Choosing moments to bound the energy of a ring of 13 sites in the Hubbard model

The 13 sites have one orbital each, and the 13 bonds are 1–2–…–13 and 1–13. The Hamiltonian is H = −t Σ hᵢⱼ + U Σ nᵢ↑nᵢ↓, where hᵢⱼ = Σσ (c†ᵢσ cⱼσ + h.c.) hops along a bond. Here t = 1 and U = 4, so energies are in units of t.

E₀ is the lowest energy of this finite lattice model with 14 electrons. Which of 10 families of constraints raise a lower bound on it most?

Bounds are rounded outwards (lower ones down, upper ones up). Unless stated otherwise, gaps and percentages come from the printed numbers.

The one-electron levels are −2, −1.771 (twice), −1.136 (twice), −0.241 (twice), 0.709 (twice), 1.497 (twice) and 1.942 (twice), so 14 free electrons close a shell below a gap of 0.950, at a total of −16.59. With the interaction, the best determinant found, which breaks spin symmetry with |n↑ − n↓| up to 0.77, gives E₀ ≤ −2.926, and a matrix-product state of bond dimension 200 gives E₀ ≤ −4.860. Their difference, 1.934, serves as the correlation energy.

A ground state makes the matrix ⟨A†B⟩ positive semidefinite for A, B in any list of operators, and has ⟨A†(Σnᵢ − 14)⟩ = 0, so the least ⟨H⟩ under these conditions is a lower bound. The first list has 1, cᵢσ, nᵢ, nᵢ↑nᵢ↓, cᵢ↑cᵢ↓, the spins Sᵢ and their adjoints. Averaging over spin rotations and the 26 permutations of the sites that preserve H leaves 38 unknown moments, and the bound is −12.593. No state has the optimal moments found. They make site 1 empty, single and double with probabilities p₀ = 0.000, p₁ = 0.923 and p₂ = 0.077, for which Cauchy–Schwarz limits √(⟨h₁₂⟩² + ⟨h₁,₁₃⟩²) to √(8p₁)(√p₀ + √p₂) = 0.75, yet they have √(1.276² + 1.276²) = 1.80.

At site 1 the equations of motion are
  [c₁↑, H] = −c₂↑ − c₁₃↑ + 4n₁↓c₁↑,
  [n₁↓c₁↑, H] = 4n₁↓c₁↑ − (n₁↓c₂↑ − S⁻₁c₂↓ + c†₂↓c₁↑c₁↓) − (n₁↓c₁₃↑ − S⁻₁c₁₃↓ + c†₁₃↓c₁↑c₁↓).
They suggest some of these 10 candidates, each taken together with adjoints, spin-rotated images and i ↔ j:
- Hubbard operators: nᵢ↓cᵢ↑ on the 13 sites
- bond hops: c†ᵢσ cⱼσ′ on the 13 bonds
- bond pairs: cᵢσ cⱼσ′ on the 13 bonds
- spin-dressed electrons: Sᶻᵢcⱼ↑ + S⁻ᵢcⱼ↓ on the 13 bonds
- pair-dressed holes: c†ⱼ↓cᵢ↑cᵢ↓ on the 13 bonds
- assisted hops: Σσ (nᵢ,−σ − ½)c†ᵢσ cⱼσ on the 13 bonds
- spin-dressed Hubbard operators: Sᶻᵢ(nⱼ↓ − ½)cⱼ↑ + S⁻ᵢ(nⱼ↑ − ½)cⱼ↓ on the 13 bonds
- distant charge dressings: nᵢcₖ↑ on the 13 pairs i, k two bonds apart
- distant pair dressings: c†ₖ↓cᵢ↑cᵢ↓ on the 13 pairs i, k two bonds apart
- three-site operators: the spin-½ parts of c†cc, one factor per site, on the 13 connected triples

Each round tries every candidate left. The table gives the share of the remaining gap that it closes, and the best is kept. A row ends when its family is kept. We stop after six rounds. Figures for sets whose bounds aren't printed use unrounded values.

candidate | round 1 | round 2 | round 3 | round 4 | round 5 | round 6
Hubbard operators | 82%
bond hops | 78% | 0% | 2% | 5% | 7% | 11%
bond pairs | 41% | 0% | 0% | 1% | 1% | 1%
spin-dressed electrons | 0% | 43%
pair-dressed holes | 46% | 1% | 2% | 15% | 7% | 10%
assisted hops | 42% | 0% | 0.1% | 7% | 8% | 8%
spin-dressed Hubbard operators | 0% | 7% | 12% | 22%
distant charge dressings | 0% | 8% | 5% | 11% | 8% | 18%
distant pair dressings | 0.1% | 5% | 6% | 7% | 8%
three-site operators | 0% | 7% | 21%

round | added | moments | largest block | seconds for the kept set | E₀ ≥ | gap/correlation energy
1 | Hubbard operators | 50 | 14 | 0.06 | −6.241 | 71%
2 | spin-dressed electrons | 90 | 27 | 0.07 | −5.643 | 40%
3 | three-site operators | 341 | 66 | 0.9 | −5.480 | 32%
4 | spin-dressed Hubbard operators | 461 | 79 | 2.3 | −5.342 | 25%
5 | distant pair dressings | 600 | 92 | 4.1 | −5.303 | 23%
6 | distant charge dressings | 753 | 105 | 5.1 | −5.225 | 19%

The spin-dressed electrons work together with the Hubbard operators: they raise the bound by under 0.001 in round 1, but by 0.598 in round 2. Once the Hubbard operators are in, the gain from bond hops falls from 6.042 to under 0.001. Leaving one family out of the final set multiplies its gap by 7.4 (Hubbard operators), 2.4 (spin-dressed electrons), 1.40 (three-site operators), 1.28 (spin-dressed Hubbard operators), 1.22 (distant pair dressings) and 1.21 (distant charge dressings).

Here are some uncertified moments of the optima found, beside the symmetry-averaged trial state's. Spin correlations are left out where the energy needn't fix them yet.

moment | round 1 | round 2 | round 6 | trial state
⟨n₁↑n₁↓⟩ | 0.144 | 0.152 | 0.159 | 0.166
⟨h₁₂⟩ | 1.057 | 1.043 | 1.037 | 1.040
⟨S₁·S₂⟩ | – | −0.340 | −0.295 | −0.282

The mean occupations per one-electron orbital, each rounded on its own, are:

level | round 1 | round 2 | round 6 | trial state
−2.000 | 2.000 | 1.879 | 1.836 | 1.858
−1.771 | 1.926 | 1.871 | 1.846 | 1.844
−1.136 | 1.805 | 1.829 | 1.855 | 1.789
−0.241 | 1.406 | 1.585 | 1.636 | 1.768
0.709 | 0.534 | 0.447 | 0.404 | 0.317
1.497 | 0.201 | 0.189 | 0.185 | 0.195
1.942 | 0.128 | 0.139 | 0.155 | 0.158

With the multipliers checked in interval arithmetic, the families kept give −5.225 ≤ E₀ ≤ −4.860. For other values of U, here is the bracket with the first list and Hubbard operators, and the share of it that one more family closes.

U | −8 | −2 | 1 | 2 | 8 | 16
E₀ ≤ | −60.247 | −25.022 | −13.030 | −9.899 | 2.052 | 11.937
E₀ ≥ | −61.451 | −25.639 | −13.226 | −10.514 | 0.117 | 9.926
bond hops | 0% | 0% | 0% | 0% | 0% | 0%
bond pairs | 0% | 0% | 0% | 0% | 0% | 0%
spin-dressed electrons | 12% | 18% | 42% | 46% | 42% | 44%
pair-dressed holes | 12% | 7% | 3% | 2% | 0.3% | 0.1%
assisted hops | 0% | 0% | 0% | 0% | 8% | 42%
spin-dressed Hubbard operators | 7% | 10% | 9% | 8% | 10% | 20%
distant charge dressings | 7% | 17% | 18% | 13% | 4% | 5%
distant pair dressings | 5% | 11% | 11% | 8% | 2% | 1%
three-site operators | 10% | 10% | 8% | 7% | 5% | 3%